Model of an ion on its second red and first blue sidebands with a Kerr term: which of two sectors lies lower

A doublet (σz = ±1, σ₊ = σ₋† = |↑⟩⟨↓|) couples to an untruncated oscillator a. In units of a's quantum,
H = a†a + 0.25σz + 0.02a†²a² + 0.1(a²σ₊ + a†²σ₋) + 0.2(a†σ₊ + aσ₋).
E₁ is the lowest energy among the states that H connects to |0,↓⟩ (no quanta), and E₂ the same for |0,↑⟩. Enclose E₂ − E₁.

Bounds are rounded outwards (lower ones down, upper ones up), and pivots are rounded down. Gaps come from the printed numbers.

First sector. a²σ₊ annihilates |0,↓⟩, and a†σ₊ and a†²σ₋ alternately generate |0,↓⟩, |1,↑⟩, |3,↓⟩, |4,↑⟩, |6,↓⟩, …. In this chain d(n) = ⟨n|H|n⟩ and β(n) = ⟨n−1|H|n⟩², counting sites from 0.
|3j,↓⟩: d(2j) = 3j − 0.25 + 0.02(3j)(3j−1) = 0.18j² + 2.94j − 0.25, β(2j) = 0.01(3j)(3j−1).
|3j+1,↑⟩: d(2j+1) = (3j+1) + 0.25 + 0.02(3j+1)(3j) = 0.18j² + 3.06j + 1.25, β(2j+1) = 0.04(3j+1).
Thus d = −0.25, 1.25, 2.87, 4.49, 6.35, 8.09, 10.19, 12.05, … and β = 0, 0.04, 0.06, 0.16, 0.3, 0.28, 0.72, 0.4, ….

Second sector. aσ₋ annihilates |0,↑⟩, and a†²σ₋ and a†σ₊ alternately generate |0,↑⟩, |2,↓⟩, |3,↑⟩, |5,↓⟩, |6,↑⟩, ….
|3j,↑⟩: d(2j) = 3j + 0.25 + 0.02(3j)(3j−1) = 0.18j² + 2.94j + 0.25, β(2j) = 0.04(3j).
|3j+2,↓⟩: d(2j+1) = (3j+2) − 0.25 + 0.02(3j+2)(3j+1) = 0.18j² + 3.18j + 1.79, β(2j+1) = 0.01(3j+2)(3j+1).
Thus d = 0.25, 1.79, 3.37, 5.15, 6.85, 8.87, 10.69, 12.95, … and β = 0, 0.02, 0.12, 0.2, 0.24, 0.56, 0.36, 1.1, ….

In the first sector, ψ = (20, −3) has Σψ² = 409 and Σdψ² = −100 + 11.25 = −88.75, and the links subtract 2(60√0.04) ≥ 24, so ⟨H⟩ ≤ (−88.75 − 24)/409 ≤ −0.275. For any weight q > 0, a link can lower the energy by at most qψ(n)² + (β/q)ψ(n−1)², by a completed square. So H ≥ diag R, with R(n) = d(n) − q(n) − β(n+1)/q(n+1) and q(0) = 0. In the second sector, q(2j) = 0.8(3j) and q(2j+1) = 0.8(3j+2) give
R(2j) = 0.18j² + 2.94j + 0.25 − 0.8(3j) − 0.0125(3j+1) = 0.18j² + 0.5025j + 0.2375,
R(2j+1) = 0.18j² + 3.18j + 1.79 − 0.8(3j+2) − 0.05 = 0.18j² + 0.78j + 0.14.
Beyond site 3, R(n) ≥ R(4) = 1.9625 ≥ x = 0.235, so there the pivots of H − x, eliminated inwards by p(n) = d(n) − x − β(n+1)/p(n+1), are at least q(n). From q(4) = 4.8, rounding down:
p(3): 4.915 − 0.24/4.8 → 4.865
p(2): 3.135 − 0.2/4.865 → 3.093
p(1): 1.555 − 0.12/3.093 → 1.516
p(0): 0.015 − 0.02/1.516 → 0.001
All are positive, so E₂ ≥ 0.235 > −0.275 ≥ E₁.

Conversely, for E₂, ψ = (10, −1) has Σψ² = 101 and Σdψ² = 25 + 1.79 = 26.79, and the links subtract 2(10√0.02) ≥ 2.82, so ⟨H⟩ ≤ (26.79 − 2.82)/101 ≤ 0.238. For E₁, q(2j) = 3j and q(2j+1) = 3j+1 give
R(2j) = 0.18j² + 2.94j − 0.25 − 3j − 0.04 = 0.18j² − 0.06j − 0.29,
R(2j+1) = 0.18j² + 3.06j + 1.25 − (3j+1) − 0.01(3j+2) = 0.18j² + 0.03j + 0.23.
Beyond site 3, R(n) ≥ R(4) = 0.31 ≥ x = −0.278, and from q(4) = 6:
p(3): 4.768 − 0.3/6 → 4.718
p(2): 3.148 − 0.16/4.718 → 3.114
p(1): 1.528 − 0.06/3.114 → 1.508
p(0): 0.028 − 0.04/1.508 → 0.001
Hence 0.51 ≤ E₂ − E₁ ≤ 0.238 + 0.278 = 0.516.

With more digits, and the two gaps' sum relative to the splitting of about 0.513:
last site kept | E₁ | E₂ | both gaps/splitting | decided | time
1 | [−0.27656, −0.27620] | [0.23669, 0.23713] | 0.0016 | yes | 7 ms
2 | [−0.2765389, −0.2765345] | [0.2367924, 0.2367979] | 1.9e-5 | yes | 7 ms
3 | [−0.276538191, −0.276538151] | [0.236793430, 0.236793476] | 1.7e-7 | yes | 6 ms
So 0.513331581 ≤ E₂ − E₁ ≤ 0.513331667 from the last row, against 0.5 without the coupling. The last row's upper states have ⟨a†a⟩ ≈ 0.0176 and ⟨σz⟩ ≈ −0.965, against ⟨a†a⟩ ≈ 0.0176 and ⟨σz⟩ ≈ 0.983 (uncertified).

With the couplings scaled by λ:
λ | E₂ − E₁
0.25 | [0.500, 0.501]
0.5 | [0.503, 0.504]
0.75 | [0.507, 0.508]
1 | [0.513, 0.514]
1.25 | [0.520, 0.521]
1.5 | [0.529, 0.530]
2 | [0.549, 0.550]